A dilute two-dimensional Bose gas with two repulsive steps

Spinless bosons fill the plane, with ħ = mass = 1 and a pair potential v(r) that is 25 up to r = 0.3, 1 up to r = 1 and 0 beyond. We bound the ground-state energy per particle, e, in the thermodynamic limit, at the densities n = 0.0001, n = 2×10⁻¹², n = 10⁻¹⁶ and n = 5×10⁻⁴⁸.

Bounds on e are rounded outwards (lower ones down, upper ones up), and the gaps between them come from the printed numbers. Each k² is rounded down.

Solve ∇²f = vf outwards, with I₀(κr) and K₀(κr), κ = √v: κ = 5 gives f′/f = 2.981 at r = 0.3 and κ = 1 gives f′/f = 0.7386 at r = 1. Matching ln(r/a) gives the scattering length a = exp(−1/0.7386) = 0.2582. Energies marked * are in units of the dilute limit, 2πn/|ln na²|.

Dyson's lemma. If −∇²f + vf = k²f has f > 0 and f′ ≥ 0 up to R, then integrating along rays in the other particles' Voronoi cells gives H ≥ k²X/2, where X counts the particles with a neighbour within R. The others form a packing, so their share is at most 2/(√3 nR²) (Thue), and e ≥ k²(1 − share)/2.

From above, take such an f with f′(b) just above 0, scaled to 1 from b on. Its product over pairs has e = (n/2)∫g(v − ½∇²ln f) (Jackson–Feenberg). The bracket is nonnegative, and as f ≤ 1 the pair distribution obeys g ≤ f²/(1 − h)², with h = n∫(1 − f²). So e ≤ e₂/(1 − h)², where e₂ = (n/2)∫(f′² + vf²).

Quantity | n = 0.0001 | n = 2×10⁻¹² | n = 10⁻¹⁶ | n = 5×10⁻⁴⁸
na² | 6.67×10⁻⁶ | 1.33×10⁻¹³ | 6.67×10⁻¹⁸ | 3.33×10⁻⁴⁹
R | 150 | 1.1×10⁶ | 1.5×10⁸ | 6.7×10²³
k² | 0.0000157 | 1.13×10⁻¹³ | 4.57×10⁻¹⁸ | 8.03×10⁻⁵⁰
packed share | 0.5132 | 0.4771 | 0.513 | 0.5145
e* ≥ | 0.0724 | 0.0696 | 0.0700 | 0.0692
b | 40 | 300000 | 4×10⁷ | 2×10²³
h | 0.0518 | 0.02058 | 0.0135 | 0.00574
e₂* | 1.2351 | 1.07990 | 1.0622 | 1.0192
e* ≤ | 1.3738 | 1.1258 | 1.0915 | 1.0311

Cells (Lieb–Yngvason). In Neumann cells of side ℓ, keep a share η of the kinetic energy, with gap Δ = ηπ²/(2ℓ²), and turn the rest into UX, with U = (1 − η)k²/2. In the constant state |0⟩ of p particles, let q be the chance that a pair is within R, and q₀ ≤ 1 its value without walls. Then ⟨X⟩ ≥ x = p(q/q₀)(1 − (1 − q₀)^(p−1)), and counting pairs gives ⟨X²⟩/⟨X⟩ ≤ w = min(p, p(p − 1)q[2 + (p − 2)(4q₀ + (p − 3)q)]/x). Since X ≥ X|0⟩⟨0|X/⟨X⟩, the cell's energy Eₚ is at least the smaller root of E² − (Δ + Uw)E + ΔUx, and E₁ = 0. If Eₚ ≥ μp − c up to a p at which Eₚ ≥ μp, superadditivity extends that to all p, and e ≥ μ − c/(nℓ²). The tables show a few p, and their x, w and Eₚ* use unrounded inputs.

n = 0.0001: ℓ = 140, R = 45, k² = 0.000222 and η = 0.62 give Δ* = 2.96, U* = 0.800 and q = 0.2414. Take μ* = 0.2409.
p | 2 | 3 | 5
x | 0.4827 | 1.213 | 2.944
w | 2.000 | 3.000 | 5.000
Eₚ* | 0.2663 | 0.6041 | 1.213
Eₚ* − μ*p | −0.2155 | −0.1186 | 0.0085
The worst of all p ≤ 5 is p = 1, so e* ≥ 0.2409 − 0.2409/1.96, which certifies 0.117.

n = 2×10⁻¹²: ℓ = 10⁶, R = 330000, k² = 1.37×10⁻¹² and η = 0.42 give Δ* = 4.89, U* = 0.937 and q = 0.2522. Take μ* = 0.3515.
p | 2 | 4 | 6
x | 0.5044 | 2.109 | 3.878
w | 2.000 | 4.000 | 6.000
Eₚ* | 0.3610 | 1.321 | 2.117
Eₚ* − μ*p | −0.342 | −0.085 | 0.008
The worst of all p ≤ 6 is p = 1, so e* ≥ 0.3515 − 0.3515/2, which certifies 0.175.

n = 10⁻¹⁶: ℓ = 1.5×10⁸, R = 4.8×10⁷, k² = 4.74×10⁻¹⁷ and η = 0.36 give Δ* = 4.97, U* = 0.955 and q = 0.2396. Take μ* = 0.35249.
p | 2 | 4 | 6
x | 0.4791 | 2.049 | 3.826
w | 2.000 | 4.000 | 6.000
Eₚ* | 0.34808 | 1.2980 | 2.1154
Eₚ* − μ*p | −0.3569 | −0.11196 | 0.00046
The worst of all p ≤ 6 is p = 2, so e* ≥ 0.35249 − 0.3569/2.25, which certifies 0.193.

n = 5×10⁻⁴⁸: ℓ = 7.4×10²³, R = 1.8×10²³, k² = 1.13×10⁻⁴⁸ and η = 0.34 give Δ* = 10.9, U* = 1.32 and q = 0.1493. Take μ* = 0.5116.
p | 2 | 3 | 6 | 9
x | 0.2985 | 0.8123 | 3.095 | 5.832
w | 2.000 | 3.000 | 6.000 | 9.000
Eₚ* | 0.3259 | 0.8353 | 2.780 | 4.626
Eₚ* − μ*p | −0.6973 | −0.6995 | −0.2896 | 0.0216
The worst of all p ≤ 9 is p = 3, so e* ≥ 0.5116 − 0.6995/2.738, which certifies 0.256.

Result | n = 0.0001 | n = 2×10⁻¹² | n = 10⁻¹⁶ | n = 5×10⁻⁴⁸
e* ≥, cells reoptimized for Temple's Ux(Δ − Uw)/(Δ − Ux) | 0.0845 | 0.143 | 0.167 | 0.234
best gap/upper bound | 91% | 84% | 82% | 75%